Two-dimensional LiBe⁶⁺ at a bond length of 0.15: a lower bound from the local energy, built term by term

An electron moves in the xz plane around two fixed nuclei on the z axis: A, of charge 4, at z = −0.075, and B, of charge 3, at z = 0.075. Its distances are a from A and b from B. E is the ground-state energy. In atomic units, without the constant Coulomb energy between A and B,
  H = −∇²/2 + V, with V = −4/a − 3/b.
A large variational calculation gives E ≈ −58.8672 (computed), and the continuum starts at 0. The task is to prove a lower bound without a basis set.

The configurations are |a − b| ≤ 0.15 ≤ a + b. Let c = (a² + b² − 0.0225)/(2ab), the cosine of the angle between the directions to A and B. The lowest state is unique and has no nodes, so it is a function of a and b. With Δ = ∇²,
  |∇a|² = 1, |∇b|² = 1, ∇a·∇b = c, Δa = 1/a, Δb = 1/b.

The local energy of φ = exp(−S) is
  W = Hφ/φ = V + ΔS/2 − |∇S|²/2.
For any state ψ of this form, integration by parts gives ⟨ψ|H − W|ψ⟩ = ∫|∇ψ − ψ∇φ/φ|²/2 ≥ 0, so E ≥ inf W (Barta's inequality). Here S must be finite inside the region. It may have cusps, but no kink across a line, which would add a delta function to W. W is concave in the coefficients of S, so optimizing them is a convex problem with one constraint for each configuration, and only a few constraints are active. Adding a multiple of f to S changes W at the rate Δf/2 − ∇S·∇f. It can raise the best bound by at most its coefficient times the sum of these rates, weighted by the active constraints' Lagrange multipliers. Limits are for ε → 0⁺. Where W diverges, the constraint is that its leading coefficient is not negative, and the rates are those of that coefficient. The rates use the printed coefficients. Multipliers and optimized values are only computed. The multipliers add up to 1, apart from those where W diverges, and negligible ones are left out. “Proved” means that W ≥ the bound, with its denominators cleared, was verified rigorously for all configurations by Bernstein subdivision. Proved bounds are rounded down, and the gaps and their percentages come from the bounds and E as printed.

Start with S = αa + βb, for which
  W = (α − 8)/(2a) + (β − 6)/(2b) − α²/2 − β²/2 − αβc.
With β = 6 and α = 8, E ≥ −98 is proved, which leaves a gap of 39 to the computed E.
At the optimum, the active constraints are:
  (1) a = 0.1, b = 0.25 (on the axis, on the side of A): W = −α²/2 − αβ − β²/2 + 5α + 2β − 52, multiplier 1
  (2) a = 0.15 + ε, b = ε (at B): εW → β/2 − 3, multiplier 24
  (3) a = ε, b = 0.15 + ε (at A): εW → α/2 − 4, multiplier 18
Constraint (1) lies on a = b − 0.15, where
  W = (β − 6)/(2b) − (α + β)²/2 + 10(α − 8)/(20b − 3).

Each new term comes from a scan of simple ones, with constants sized from the variational wave function. Every candidate in turn is added, with all the coefficients roughly optimized, and one is picked by how much of the gap it closes, with a penalty for a long Δf. The other candidates shown are sampled afterwards, favouring those that gain, but leaving out any that beat it or nearly tie. Pairs of the candidates shown are tried too, though some may be skipped. A pair is kept only if it looks clearly better than those tried that include the term picked and have no tiny coefficient. The search also tries dropping a term that it added earlier, or changing any constant in it. These tries are reported only when they are adopted.

Round 1. About 45 candidates are tried for a term γf, including these:
  f = ln(0.03 + (a − b)²), Δf = 2(a − b)/(a(0.03 + (a − b)²)) − 2(a − b)/(b(0.03 + (a − b)²)) + 4(1 − c)/(0.03 + (a − b)²) + 8(a − b)²(c − 1)/(0.03 + (a − b)²)².
  f = a², Δf = 4. It makes ε²W → −2γ² at a = 1/ε + 0.15, b = 1/ε, so γ = 0.
  f = (a − b)², Δf = 8 − 2a/b − 2b/a − 4c.
  f = ln(0.03 + b²), Δf = 4/(0.03 + b²) − 4b²/(0.03 + b²)².
  f = ab/(a + b), Δf = a/(b(a + b)) + b/(a(a + b)) + 2c/(a + b) − a(3 + 2c)/(a + b)² − b(3 + 2c)/(a + b)² + 4ab(1 + c)/(a + b)³.
  f = ln(0.01 + b²), Δf = 4/(0.01 + b²) − 4b²/(0.01 + b²)².
One more from the sample is left out, because its weighted sum of rates is unreliable.
With all the coefficients optimized again:
  f | rates at (1), (2), (3) | weighted sum | best γ | bound
  ln(0.03 + (a − b)²) | −17, −2.9, −2.9 | −140 | −0.30 | −65
  (a − b)² | −0.9, −0.15, −0.15 | −7.2 | −6.9 | −62
  ln(0.03 + b²) | −69, 0, 0 | −69 | no gain (meaning under about 1% of what is left to gain)
  ab/(a + b) | −6.1, 0.5, 0.5 | 15 | 5.9 | −75
  ln(0.01 + b²) | −93, 0, 0 | −93 | no gain
Keep (a − b)², so that S = αa + βb + γ(a − b)².
With γ = −7, β = 4 and α = 6.3, E ≥ −62.4 is proved, which leaves a gap of 3.5.
At the optimum, the active constraints are:
  (1) a = 0.051, b = 0.156 (on the side of A): multiplier 0.84
  (2) a = 0.178, b = 0.028 (on the axis, on the side of B): multiplier 0.16
Constraint (2) lies on a = 0.15 + b, where
  W = (10β − 3γ − 60)/(20b) − (α + β)²/2 + (10α + 3γ − 80)/(3 + 20b).

Round 2. About 45 candidates are tried for a term δf, including these:
  f = ln(0.05 + ab), Δf = −(9 − 800a² − 800b²)/(20ab(1 + 20ab)²).
  f = a². It makes ε²W → −2δ² at a = 1/ε + 0.15, b = 1/ε, so δ = 0.
  f = b/(0.1 + a), Δf = 1/(b(0.1 + a)) − b/(a(0.1 + a)²) − 2c/(0.1 + a)² + 2b/(0.1 + a)³.
  f = ln(0.25 + a − b), Δf = 1/(a(0.25 + a − b)) − 1/(b(0.25 + a − b)) + 2(c − 1)/(0.25 + a − b)².
With all the coefficients optimized again:
  f | rates at (1), (2) | weighted sum | best δ | bound
  ln(0.05 + ab) | 2.4, 32 | 7.1 | 0.14 | −61.4
  b/(0.1 + a) | 14, 18 | 15 | 0.046 | −61.7
  ln(0.25 + a − b) | −15, −38 | −19 | −0.11 | −60.7
Keep ln(0.25 + a − b), so that S = αa + βb + γ(a − b)² + δ ln(0.25 + a − b).
With δ = −0.1, γ = −8.03, β = 3.45 and α = 6.7, E ≥ −60.77 is proved, which leaves a gap of 1.9.
At the optimum, the active constraints are:
  (1) a = 0.07, b = 0.137 (on the side of A): multiplier 0.61
  (2) a = 0.172, b = 0.036 (on the side of B): multiplier 0.21
  (3) a = 0.029, b = 0.179 (on the axis, on the side of A): multiplier 0.18

Round 3. About 40 candidates are tried for a term ηf, including these:
  f = ln(0.2 + a² + b²), Δf = 169/(4(1 + 5a² + 5b²)²).
  f = ln(3/1000 + (a − b)²), Δf = 2(a − b)/(a(3/1000 + (a − b)²)) − 2(a − b)/(b(3/1000 + (a − b)²)) + 4(1 − c)/(3/1000 + (a − b)²) + 8(a − b)²(c − 1)/(3/1000 + (a − b)²)².
  f = 1/(a + b), Δf = −1/(a(a + b)²) − 1/(b(a + b)²) + 4(1 + c)/(a + b)³.
  f = ab/(a + b).
With all the coefficients optimized again:
  f | rates at (1), (2), (3) | weighted sum | best η | bound
  ln(0.2 + a² + b²) | 8.1, 0.83, −2.6 | 4.6 | 0.25 | −59.56
  ln(3/1000 + (a − b)²) | −40, −150, −170 | −87 | −0.0011 | −60.62
  1/(a + b) | 240, 380, 450 | 310 | 0.0037 | −59.81
  ab/(a + b) | −2.6, 0.84, 2.6 | −0.94 | −0.26 | −60.52
Keep ln(0.2 + a² + b²), so that S = αa + βb + γ(a − b)² + δ ln(0.25 + a − b) + η ln(0.2 + a² + b²).
With η = 0.25, δ = −0.1, γ = −8.474, β = 3.227 and α = 6.47, E ≥ −59.59 is proved, which leaves a gap of 0.72.
At the optimum, the active constraints are:
  (1) a = 0.06, b = 0.13 (on the side of A): multiplier 0.48
  (2) a = 0.21, b = 0.26 (on the side of A): multiplier 0.32
  (3) a = 0.156, b = 0.022 (on the side of B): multiplier 0.12
  (4) a = 0.013, b = 0.163 (on the axis, on the side of A): multiplier 0.08

Round 4. About 40 candidates are tried for a term ζf, including these:
  f = (a − b)³, Δf = −3a²/b + 21a + 3b²/a − 21b − 12ac + 12bc.
  f = ab/(0.05 + ab), Δf = (20ab − 1)(9 − 800a² − 800b²)/(20ab(1 + 20ab)³).
  f = ln(0.1 + b²), Δf = 40/(1 + 10b²)².
  f = ln(0.02 + a²), Δf = 200/(1 + 50a²)².
  f = ln(a + b), Δf = 9/(400ab(a + b)²).
  f = ln(3/1000 + (a − b)²).
With all the coefficients optimized again:
  f | rates at (1), (2), (3), (4) | weighted sum | best ζ | bound
  (a − b)³ | −0.48, −0.057, −0.47, 2.4 | −0.11 | −1.8 | −59.44
  ab/(0.05 + ab) | −2.2, −21, 38, 91 | 4.1 | 0.040 | −59.46
  ln(0.1 + b²) | 10, −21, 17, −13 | −0.92 | no gain
  ln(0.02 + a²) | 37, −55, −24, 85 | 4.1 | no gain
  ln(a + b) | −6.5, −39, 28, 57 | −7.7 | −0.014 | −59.47
  ln(3/1000 + (a − b)²) | −61, 11, −280, −420 | −93 | −0.0011 | −59.49
Keep (a − b)³, so that S = αa + βb + γ(a − b)² + δ ln(0.25 + a − b) + η ln(0.2 + a² + b²) + ζ(a − b)³.
With ζ = −2, η = 0.25, δ = −0.06, γ = −8.19, β = 3.393 and α = 6.29, E ≥ −59.45 is proved, which leaves a gap of 0.58.
At the optimum, the active constraints are:
  (1) a = 0.051, b = 0.138 (on the side of A): multiplier 0.36
  (2) a = 0.204, b = 0.264 (on the side of A): multiplier 0.32
  (3) a = 0.149, b = 0.034 (on the side of B): multiplier 0.26
  (4) a = 0.013, b = 0.163 (on the axis, on the side of A): multiplier 0.06

Round 5. About 40 candidates are tried for a term κf, including these:
  f = ln(1/200 + a²), Δf = 800/(1 + 200a²)².
  f = ln(0.2 − a + b), Δf = −1/(a(0.2 − a + b)) + 1/(b(0.2 − a + b)) + 2(c − 1)/(0.2 − a + b)².
  f = ln(0.05 + ab).
  f = ln(0.03 + (a − b)²).
  f = b²/(0.01 + b²), Δf = 4/(0.01 + b²) − 12b²/(0.01 + b²)² + 8b⁴/(0.01 + b²)³.
With all the coefficients optimized again:
  f | rates at (1), (2), (3), (4) | weighted sum | best κ | bound
  ln(1/200 + a²) | 76, −82, −41, 320 | 9.7 | no gain
  ln(0.2 − a + b) | −17, −2.0, −5.0, −100 | −14 | −0.020 | −59.24
  ln(0.05 + ab) | 3.1, −34, 20, 100 | 1.4 | 0.053 | −59.37
  ln(0.03 + (a − b)²) | 28, 8.8, −39, −200 | −9.2 | −0.031 | −59.18
  b²/(0.01 + b²) | −15, −10, 95, −31 | 14 | 0.0044 | −59.38
Keep ln(0.03 + (a − b)²), so that S = αa + βb + γ(a − b)² + δ ln(0.25 + a − b) + η ln(0.2 + a² + b²) + ζ(a − b)³ + κ ln(0.03 + (a − b)²).
With κ = −0.03, ζ = −3.3, η = 0.25, δ = −0.01, γ = −6.95, β = 3.568 and α = 6.078, E ≥ −59.2 is proved, which leaves a gap of 0.33.

In all, S = 6.078a + 3.568b − 6.95(a − b)² − 0.01 ln(0.25 + a − b) + 0.25 ln(0.2 + a² + b²) − 3.3(a − b)³ − 0.03 ln(0.03 + (a − b)²)
gives E ≥ −59.2. The gap is 0.85% of the first one, and 0.57% of the binding energy. Optimized, all the terms give −59.18, and leaving out one that was added earlier would give:
  without (a − b)²: −60.45
  without ln(0.25 + a − b): −59.20
  without ln(0.2 + a² + b²): −60.32
  without (a − b)³: −59.56